The scattering length of the potential e^(−r) + 10e^(−5r) in the s wave, bounded by its Born series

In the continuum in three dimensions, H = −∇² + g v(r) (ħ = 1, mass ½), with v(r) = e^(−r) + 10e^(−5r). At zero energy and ℓ = 0 the radial function R approaches 1 − a/r. How tightly do N Born terms confine a at g = −0.69 and g = 4, and what changes with v multiplied by e^(−r)?

Bounds are rounded outwards (lower ones down, upper ones up), as is the limit on the eigenvalues x, but coefficients in formulas go to the nearest. Percentages, except shares of μ, come from the printed numbers.

Expand r R = Σ(−g)ⁿfₙ from the free solution f₀ = r. Later orders are bounded and solve −fₙ₊₁″ = v fₙ with fₙ₊₁(0) = 0. Then a = m₀g − m₁g² + m₂g³ − …, with mₙ = fₙ₊₁(∞).

v f₀ = r e^(−r) + 10r e^(−5r)
f₁ = 54/25 − (2 + r)e^(−r) − (4/25 + 2r/5)e^(−5r)
m₀ = 54/25 = 2.16
v f₁ = 54e^(−r)/25 − (2 + r)e^(−2r) + 108e^(−5r)/5 − (504/25 + 52r/5)e^(−6r) − (8/5 + 4r)e^(−10r)
f₂ = 4303/2700 − 54e^(−r)/25 + (3/4 + r/4)e^(−2r) − 108e^(−5r)/125 + (443/675 + 13r/45)e^(−6r) + (3/125 + r/25)e^(−10r)
m₁ = 4303/2700 ≈ 1.593704
m₂ ≈ 1.325496, m₃ ≈ 1.128626, m₄ ≈ 0.9664501, m₅ ≈ 0.8287825, m₆ ≈ 0.7109976

These are moments of a positive measure μ on the eigenvalues x of the Birman–Schwinger kernel K = √v (−∇²)⁻¹ √v, and a = ∫ g dμ/(1 + gx). Here Tr K = 7/5 = 1.4 and Tr K² = 361/450 ≈ 0.80222, which exceeds each x², so 0 < x < 1/1.11. For g > −1.11, Jensen's inequality for dμ shows that (54g/25)/(1 + 4303g/5832) is below a for repulsion and above it for attraction. For x dμ it gives a ≤ 54g/25 − (4303g²/2700)/(1 + 0.831708g). For (1 − 1.11x)dμ, whose mean is (m₁ − 1.11m₂)/(m₀ − 1.11m₁) ≈ 0.313060, it gives a ≥ 0.599213g/(1 + 0.313060g) + 1.56079g/(1 + 100g/111). With m₀m₂ − m₁² ≈ 0.32318, m₀m₃ − m₁m₂ ≈ 0.32538 and m₁m₃ − m₂² ≈ 0.041756, the two-point Gauss rule sharpens the first formula to (54g/25 + 0.581028g²)/(1 + 1.00682g + 0.129202g²). Decimals are shown rounded, while these formulas, the Born sums and the bounds use unrounded ones. The tables use such rules for N moments, fixing nodes at the ends of the range as needed (Radau, Lobatto), and gaps are relative to a as found by direct integration.

At g = −0.69 the sector has no bound state, since 0.69 < 1.11:
N | Born sum | lower | upper | gap
1 | −1.490 | −3.94 | −1.49 | 74%
2 | −2.249 | −3.50 | −3.03 | 14%
3 | −2.685 | −3.374 | −3.271 | 3.1%
4 | −2.940 | −3.334 | −3.3090 | 0.76%
5 | −3.092 | −3.3131 | −3.310699 | 0.073%
6 | −3.181 | −3.31092 | −3.3107880 | 0.0040%
Direct integration (uncertified) gives −3.3107898, so the four-term sum misses by 11% and the Gauss rule by 0.054%.

At g = 4 the series diverges, its radius being below m₀/m₁ ≈ 1.355:
N | Born sum | lower | upper | gap
1 | 8.640 | 1.87 | 8.64 | 266%
2 | −16.86 | 2.18 | 3.11 | 36%
3 | 67.97 | 2.42 | 2.75 | 13%
4 | −221.0 | 2.528 | 2.647 | 4.7%
5 | 768.7 | 2.534 | 2.5532 | 0.75%
6 | −2626 | 2.54821 | 2.5518 | 0.14%
7 | 9023 | 2.54831 | 2.548613 | 0.012%
Direct integration (uncertified) gives 2.548570, so the upper bound has 83% of the slack at N = 4.

With v multiplied by e^(−r):
v f₀ = r e^(−2r) + 10r e^(−6r)
f₁ = 37/108 − (1/4 + r/4)e^(−2r) − (5/54 + 5r/18)e^(−6r)
m₀ = 37/108 ≈ 0.3425926
v f₁ = 37e^(−2r)/108 − (1/4 + r/4)e^(−4r) + 185e^(−6r)/54 − (70/27 + 25r/9)e^(−8r) − (25/27 + 25r/9)e^(−12r)
f₂ = 5995/62208 − 37e^(−2r)/432 + (3/128 + r/64)e^(−4r) − 185e^(−6r)/1944 + (355/6912 + 25r/576)e^(−8r) + (25/2592 + 25r/1296)e^(−12r)
m₁ = 5995/62208 ≈ 0.09637024
m₂ ≈ 0.03144717, m₃ ≈ 0.01054046
Now Tr K = 19/36 ≈ 0.52778 and Tr K² = 79/648 ≈ 0.12191, so 0 < x < 1/2.8. For g > −2.8, 0.107013g/(1 + 0.114330g) + 0.235579g/(1 + 5g/14) ≤ a ≤ 37g/108 − (5995g²/62208)/(1 + 0.326316g). At g = −0.69 that is −0.29587 ≤ a ≤ −0.29560, around the integrated −0.2957151, a gap of 0.091% instead of 3.1%. The Gauss rule (37g/108 + 0.0374341g²)/(1 + 0.390564g + 0.0180727g²) gives a ≤ −0.2957137. Numerically, the largest x is 1/2.962 instead of 1/1.165, and its share of μ 80% instead of 83%.